Order of two Bloch levels at Γ in a hexagonal lattice with plane group p31m

A particle in the infinite continuum has H = −∇² + V, with

V = 0.3 C₁ − 0.2 C₂
C₁ = cos x + cos y + cos(x − y)
C₂ = sin(3x − 2y) + sin(3x − y) − sin(2x − 3y) − sin(2x + y) − sin(x − 3y) − sin(x + 2y)

The coordinates are the phases bᵢ·r of the cell's reciprocal basis, so ∇² = ∂x² + ∂x∂y + ∂y², with energies in units of ħ²b₁²/2m. Reciprocal vectors G = (h, j) have integer entries, and |G|² = h² + hj + j².

At Bloch vector k = (0, 0), sector A is even under (x, y) → (−x, −x + y) and (y, x). Sector B is odd under (−x, −x + y) and (y, x). Bound their lowest levels, E_A and E_B, and Δ = E_B − E_A.

Bounds are rounded outwards (lower ones down, upper ones up). Percentages, and bounds on Δ for this V, come from the printed numbers.

Term by term V ≥ −(0.3×3 + 0.2×6) = −2.1, and subdividing the cell proves V ≥ v = −0.772.

Sector A has symmetrized waves of kinetic energy 0, 1, 3, …, of which eight are needed.

function | kinetic energy t | mean square
f₁ = 1 | 0 | 1
f₂ = cos x + cos y + cos(x − y) | 1 | 3/2
f₃ = cos(2x − y) + cos(x − 2y) + cos(x + y) | 3 | 3/2
f₄ = sin(2x − y) − sin(x − 2y) − sin(x + y) | 3 | 3/2
f₅ = cos 2x + cos 2y + cos(2x − 2y) | 4 | 3/2
f₆ = sin(3x − 2y) + sin(3x − y) − sin(2x − 3y) − sin(2x + y) − sin(x − 3y) − sin(x + 2y) | 7 | 3
f₇ = sin(4x − 2y) − sin(2x − 4y) − sin(2x + 2y) | 12 | 3/2
f₈ = sin(4x − 3y) + sin(4x − y) − sin(3x − 4y) − sin(3x + y) − sin(x − 4y) − sin(x + 3y) | 13 | 3

C₁f₁ = f₂
C₂f₁ = f₆
Vf₁ = 0.3 f₂ − 0.2 f₆
C₁f₂ = (3/2) f₁ + f₂ + f₃ + (1/2) f₅
C₂f₂ = f₄ + (1/2) f₆ + f₇ + (1/2) f₈
Vf₂ = 0.45 f₁ + 0.3 f₂ + 0.3 f₃ − 0.2 f₄ + 0.15 f₅ − 0.1 f₆ − 0.2 f₇ − 0.1 f₈

So f₁ has energy θ = 0, and squared couplings (after normalization) w₂ = 0.3²×(3/2) = 0.135 and w₆ = 0.2²×3 = 0.12. Orthogonal to f₁ and f₂, H ≥ t + v ≥ 3 − 0.772 = 2.228. So E = −0.116 is a lower bound if the Schur complement of H − E on f₁ and f₂ is nonnegative. Each other function lowers that by at most the product of its couplings over t + v − E, which leaves [[a, b], [b, c]], with
a = 0.116 − 0.12/6.344 ≥ 0.097
c = 2.124 − 0.195/2.344 − 0.03375/3.344 − 0.03/6.344 − 0.06/11.344 − 0.03/12.344 ≥ 2.0182
|b| = |0.45 − 0.06/6.344| ≤ 0.4406
As a > 0 and ac ≥ b², E_A ≥ −0.116. From above, f₁ + u f₂ has energy (0.9 u + 1.95 u²)/(1 + 1.5 u²), and u = −0.21 gives E_A ≤ −0.096.

Sector B starts at t = 1, 4, 7, …, of which eight are needed.

function | t | mean square
g₁ = sin x − sin y − sin(x − y) | 1 | 3/2
g₂ = sin 2x − sin 2y − sin(2x − 2y) | 4 | 3/2
g₃ = cos(3x − 2y) − cos(3x − y) − cos(2x − 3y) + cos(2x + y) + cos(x − 3y) − cos(x + 2y) | 7 | 3
g₄ = sin(3x − 2y) − sin(3x − y) + sin(2x − 3y) − sin(2x + y) − sin(x − 3y) + sin(x + 2y) | 7 | 3
g₅ = sin 3x − sin 3y − sin(3x − 3y) | 9 | 3/2
g₆ = cos(4x − 3y) − cos(4x − y) − cos(3x − 4y) + cos(3x + y) + cos(x − 4y) − cos(x + 3y) | 13 | 3
g₇ = cos(5x − 3y) − cos(5x − 2y) − cos(3x − 5y) + cos(3x + 2y) + cos(2x − 5y) − cos(2x + 3y) | 19 | 3
g₈ = cos(5x − 4y) − cos(5x − y) − cos(4x − 5y) + cos(4x + y) + cos(x − 5y) − cos(x + 4y) | 21 | 3

C₁g₁ = −g₁ + (1/2) g₂
C₂g₁ = −(1/2) g₃ + (1/2) g₆
Vg₁ = −0.3 g₁ + 0.15 g₂ + 0.1 g₃ − 0.1 g₆
C₁g₂ = (1/2) g₁ − (1/2) g₄ + (1/2) g₅
C₂g₂ = (1/2) g₆ + (1/2) g₇ + (1/2) g₈
Vg₂ = 0.15 g₁ − 0.15 g₄ + 0.15 g₅ − 0.1 g₆ − 0.1 g₇ − 0.1 g₈

Here θ = 1 − 0.3 = 0.7, and w₂ = 0.15² = 0.0225, w₃ = 0.1²×2 = 0.02 and w₆ = 0.1²×2 = 0.02. Keeping g₁ and g₂, with E = 0.6879 below 7 − 0.772:
a = 0.0121 − 0.02/5.5401 − 0.02/11.5401 ≥ 0.00675
c = 3.3121 − 0.045/5.5401 − 0.0225/7.5401 − 0.02/11.5401 − 0.02/17.5401 − 0.02/19.5401 ≥ 3.29709
|b| = |0.15 − 0.02/11.5401| ≤ 0.14827
As a > 0 and ac ≥ b², E_B ≥ 0.6879. From above, g₁ + u g₂ has energy (0.7 + 0.3 u + 4 u²)/(1 + u²), and u = −0.045 gives E_B ≤ 0.6932.

So far 0.7839 ≤ Δ ≤ 0.8092, which already puts A lower. Now let P project on a sector's n functions of least kinetic energy, listed above or not. Ritz's upper bound ignores the rest. Schur's lower bound keeps the couplings to them, but lowers V to −0.772 among them. Aronszajn's lowers W = V + 0.772 ≥ 0 to WP(PWP)⁻¹PW, and also bounds the second level, which Temple's inequality needs.

sector | n | Ritz (upper) | Schur | Aronszajn | Temple | (upper − best lower)/splitting | time
A | 1 | 0.00 | −0.29 | −0.23 | −0.43 | 29% | 3 ms
A | 4 | −0.099 | −0.115 | −0.114 | −0.167 | 1.9% | 2 ms
A | 10 | −0.11233 | −0.11248 | −0.11247 | −0.11357 | 0.017% | 2 ms
A | 22 | −0.11246368 | −0.11246377 | −0.11246377 | −0.11246550 | 1.1×10⁻⁵% | 3 ms
B | 1 | 0.700 | 0.685 | 0.686 | 0.675 | 1.7% | 3 ms
B | 4 | 0.6900 | 0.6882 | 0.6883 | 0.6840 | 0.21% | 3 ms
B | 10 | 0.6883855 | 0.6883815 | 0.6883816 | 0.6883609 | 0.00049% | 3 ms

Hence 0.80084528 ≤ Δ ≤ 0.80084927, and A is lower. Among all the levels at this k (uncertified), E_A is band 1 and E_B is band 2.

First-order perturbation theory gives Δ = 0.7. Second order gives 0 − 0.135/1 − 0.12/7 ≈ −0.15214 for A, which is provably too low, by about 5.0% of |Δ|. For B it gives 0.7 − 0.0225/3 − 0.02/6 − 0.02/12 ≈ 0.68750, which is provably too low, by about 0.11% of |Δ|.

With λV in place of V, the two unrounded second-order sums predict Δ ≈ 1 − 0.3 λ + 0.13964 λ².

λ | predicted | certified Δ
−1 | 1.44 | [1.47, 1.48]
0.25 | 0.934 | [0.933, 0.934]
0.5 | 0.885 | [0.879, 0.880]
1 | 0.840 | [0.800, 0.801]
2 | 0.959 | [0.708, 0.709]
4 | 2.03 | [0.643, 0.644]